Anharmonic zero-point energy of singlet SnF₂

In dimensionless normal coordinates q ∈ ℝ³, without rotational and Coriolis terms, model singlet SnF₂ by H = Σωᵢ(pᵢ² + qᵢ²)/2 + V₃ + V₄ + 0.005Σqᵢ⁶, with pᵢ = −i∂ᵢ. In cm⁻¹, ω₁ = 589 (Sn–F stretch), ω₂ = 571 (Sn–F stretch) and ω₃ = 186 (bend), and

V₃ = −20q₁³ − 6.4q₁²q₃ − 64q₁q₂² + 11q₁q₃² − 5.1q₃³,
V₄ = 0.98q₁⁴ + 6.2q₁²q₂² − 1.9q₁²q₃² + 1.1q₂⁴ − 2.4q₂²q₃² + 0.74q₃⁴.

These are the leading terms, rounded, of a fit to B3LYP/def2-TZVPP gradients, and the sextic wall is added by hand. Bound the lowest eigenvalue E. All claims are about this model, not about experiment.

Bounds, including any figure marked "at least", are rounded outwards (lower ones down, upper ones up), and the threshold for t is rounded up. Widths and percentages come from the printed numbers.

The wall is needed. Without it, the potential along q = t(1, 0, 1) is 387.5t² − 20.5t³ − 0.18t⁴, negative beyond t = 16.6, so a wave packet moved out there has arbitrarily low energy.

The harmonic ground state has energy 673, plus ¾(0.98 + 1.1 + 0.74) + ¼(6.2 − 1.9 − 2.4) = 2.59 from V₄ and 0.028125 from the wall. So E ≤ 675.618125. At second order, V₃'s mean slopes lower this by 56.5²/1178 + 10.85²/372 = 3.026, and its three-quantum states by 0.835 (0.592 from q₁q₂²). The result, 671.757, is no bound.

For polynomials Wᵢ(q), ‖(∂ᵢ + Wᵢ)ψ‖² ≥ 0 says that pᵢ² ≥ ∂ᵢWᵢ − Wᵢ². So E ≥ L if the potential plus Σωᵢ(∂ᵢWᵢ − Wᵢ²)/2 − L is a sum of squares. A semidefinite program finds W and Gram matrices of sizes 13 and 7, which are then made exact and checked. The slack is the distance from L to the best upper bound, 671.814, relative to the 3.80 by which the harmonic state lies above that.

terms in Wᵢ | coefficients | L | slack | time
linear | 7 | 518.8 | 4030% | 100 ms
linear, and qᵢ², qᵢ³ | 12 | 617.8 | 1420% | 100 ms
any quadratic (without qᵢ³) | 17 | 665.5 | 166% | 100 ms
cubic in qᵢ and one other mode | 30 | 671.22 | 16% | 100 ms
any cubic | 33 | 671.22 | 16% | 100 ms

Ritz's method gives E ≤ 672.63 with up to 2 quanta (10 states), 671.816 with up to 4 quanta (35 states) and 671.814 with up to 6 quanta (84 states). Up to 14 quanta change none of these digits.

The last certificate's largest terms are

W₁ ≈ q₁ − 0.067 − 0.035q₂² − 0.034q₁² + 0.013q₃²
W₂ ≈ q₂ − 0.075q₁q₂ + 0.003q₂q₃ − 0.002q₂q₃² + 0.002q₁²q₂
W₃ ≈ 1.001q₃ − 0.034 − 0.027q₃² + 0.019q₁q₃ − 0.013q₁²

To first order, −64q₁q₂² calls for 2·(−64)/1731 = −0.074 as the coefficient of q₁q₂ in W₂; the optimum has −0.075. The dual program is a relaxation: it minimizes the energy over moments of q that obey just these inequalities. The next table gives the fall in L when one Wᵢ alone is kept linear, and uncertified moments for linear W / cubic W / the best Ritz state.

mode | loss | ⟨q⟩ | ⟨q²⟩ | ⟨q⁴⟩
1 (589) | 42 | 0.032 / 0.096 / 0.095 | 0.623 / 0.513 / 0.512 | 19.49 / 0.62 / 0.79
2 (571) | 24 | 0 | 0.659 / 0.504 / 0.503 | 31.87 / 0.58 / 0.76
3 (186) | 4.7 | 0.062 / 0.058 / 0.058 | 0.775 / 0.504 / 0.504 | 41.77 / 0.73 / 0.76

Of the first row's slack, the second row (one-mode terms) removes 65%, and the fourth (those and pairs of modes) 99.61%. For this model of singlet SnF₂, 671.22 ≤ E ≤ 671.814, a width of 0.088% of E. The harmonic value 673 is too high by at least 1.1, and the second-order one is not excluded. With the wall raised from 0.005, the same methods give [671.53, 671.88] (width 0.35) at 0.015 and [671.82, 672.08] (width 0.26) at 0.05.

Gaps and ratios use the printed bounds unless stated. Intermediate decimals and uncertified values are each rounded from full precision, but the second-order result uses the printed terms. The final lower bound is the row 'any cubic', and needs its whole certificate, not just the terms printed.